Closed-walk bounds for the Γ-matrix Kitaev model on the line graph of the hyperkagome lattice, K = (3, 3, 1)

Eight-level systems, each with seven anticommuting Hermitian matrices Γ that square to 1, sit on the infinite line graph of the hyperkagome lattice (a site on each of its bonds, with two sites joined if those bonds meet). Its 3D cell has twelve sites (A1 to A12), and A7(0,0,−1) is A7 shifted by (0,0,−1) cells. Each cell's 36 bonds form three symmetry classes:
class 1, K₁ = 3: A1–A2, A1–A4, A2–A4, A3–A6, A3–A8, A5–A9, A5–A11, A6–A8, A7–A10, A7–A12, A9–A11, A10–A12 (making triangles)
class 2, K₂ = 3: A1–A3, A1–A7(0,0,−1), A2–A8, A2–A11, A3–A7, A4–A5, A4–A12(0,0,−1), A5–A12(0,−1,−1), A6–A9(−1,0,0), A6–A10, A8–A11(−1,0,0), A9–A10(0,−1,−1) (making chains)
class 3, K₃ = 1: A1–A8, A1–A12(0,0,−1), A2–A3, A2–A5, A3–A10, A4–A7(0,0,−1), A4–A11, A5–A10(0,−1,−1), A6–A7, A6–A11(−1,0,0), A8–A9(−1,0,0), A9–A12(0,−1,−1) (making chains)
A site uses a different Γ for each of its bonds in H = Σ K ΓᵢΓⱼ. Bound the ground-state energy per site, e, without assuming a flux sector.

Bounds are rounded outwards (lower ones down, upper ones up). Gaps come from the printed bounds.

Kitaev's mapping turns H into free Majorana fermions with conserved bond signs uᵢⱼ = −uⱼᵢ = ±1. For the best signs, e = −⟨|ε|⟩/2, averaged over the eigenvalues ε of Mᵢⱼ = iKuᵢⱼ. Row sums show |ε| ≤ 14. The moments μₙ = ⟨εⁿ⟩ count closed walks, and odd loops cancel against their reverses. Let w₁, w₂, w₃, w₄ be the mean product of iu around these loops, from −1 (π flux) to 1:
w₁: A1–A2–A11–A4, 24 squares a cell
w₂: A1–A2–A8–A3, six squares a cell
w₃: A1–A2–A3–A8, six squares a cell
w₄: A1–A3–A2–A8, six squares a cell
With ΣK² = 38 at A1,
  μ₂ = 38
  μ₄ = 2562 + 432w₁ + 324w₂ + 36w₃ + 36w₄
  μ₆ = 203438 + 74520w₁ + 55404w₂ + 6156w₃ + 6156w₄ + 18684v
where −1 ≤ v ≤ 1 averages the 140 further loops a cell that 6 steps can trace.

Cauchy–Schwarz gives e ≥ −√μ₂/2 ≥ −3.0823. An even polynomial that touches t = |ε| from above at 4 and 15/2 uses more:
  2336400 + 259561t² − 2792t⁴ + 16t⁶ − 1460040t = (t − 4)²(2t − 15)²(649 + 92t + 4t²) ≥ 0.
Averaging gives 1460040⟨|ε|⟩ ≤ 8301622 − 13824w₁ − 18144w₂ − 2016w₃ − 2016w₄ + 298944v, which is at most 8636566, at w₁ = −1, w₂ = −1, w₃ = −1, w₄ = −1 and v = 1. So e ≥ −4318283/1460040 > −2.9577.

For a trial sector, take u = 1 along each bond as listed, but −1 on A1–A2, A2–A4, A5–A11, A7–A12, A3–A7, A8–A11(−1,0,0), A3–A10 and A8–A9(−1,0,0), repeated in every cell. Then w₁ = −1, w₂ = −1, w₃ = 1 and w₄ = 1, and this sector has μ₄ = 1878 and μ₆ = 101918. Hölder's inequality gives e ≤ −√(μ₂³/μ₄)/2 ≤ −2.7026, and polynomials under |ε| of degree 8 and 32 give −2.8353 and −2.8893. An uncertified band sum is −2.8937.

Any even polynomial above |ε| on [0, 14] bounds e from below once every loop is given its worst flux. A linear program picks one of each degree, and Sturm's theorem checks it. The last two columns describe the uncertified optimum, and like the gap they use the loop relations.
degree | loop types | e ≥ | with loop relations | relative gap to −2.8893 | touches at t | w₁, w₂, w₃, w₄
2 | 0 | −3.0823 | −3.0823 | 6.7% | 6.2 | –
4 | 4 | −3.0528 | −3.0377 | 5.1% | 5.9, 14.0 | −1, −1, 1, 1
6 | 12 | −2.9565 | −2.9403 | 1.8% | 3.8, 7.5 | −0.99, −0.99, 0.99, 1
8 | 58 | −2.9565 | −2.9353 | 1.6% | 3.6, 7.4, 14.0 | −1, −1, 1, 1
Two loops of type 1 merge into one of type 4, whose sign is their product. That relation requires −2w₁ − w₄ ≤ 1. Without the relations, the optimum at degree 4 has w₁ = −1 and w₄ = −1, which makes the left side 3.

The best lower bound is the table's entry for degree 8 with loop relations, from a separate polynomial that isn't printed. So −2.9353 ≤ e ≤ −2.8893. At degree 8 with the loop relations, w₁ ≥ −0.3 would force e ≥ −2.8885, so over 65% of those squares have π flux; and w₂ ≥ −0.34 would force e ≥ −2.8891, so over 67% of those squares have π flux; and w₃ ≤ −0.44 would force e ≥ −2.8889, so over 28% of those squares have zero flux. The 0.046 between the bounds is too wide for this energy argument to fix the sign of w₃. Only w₁, w₂ and w₃ were tested in this way.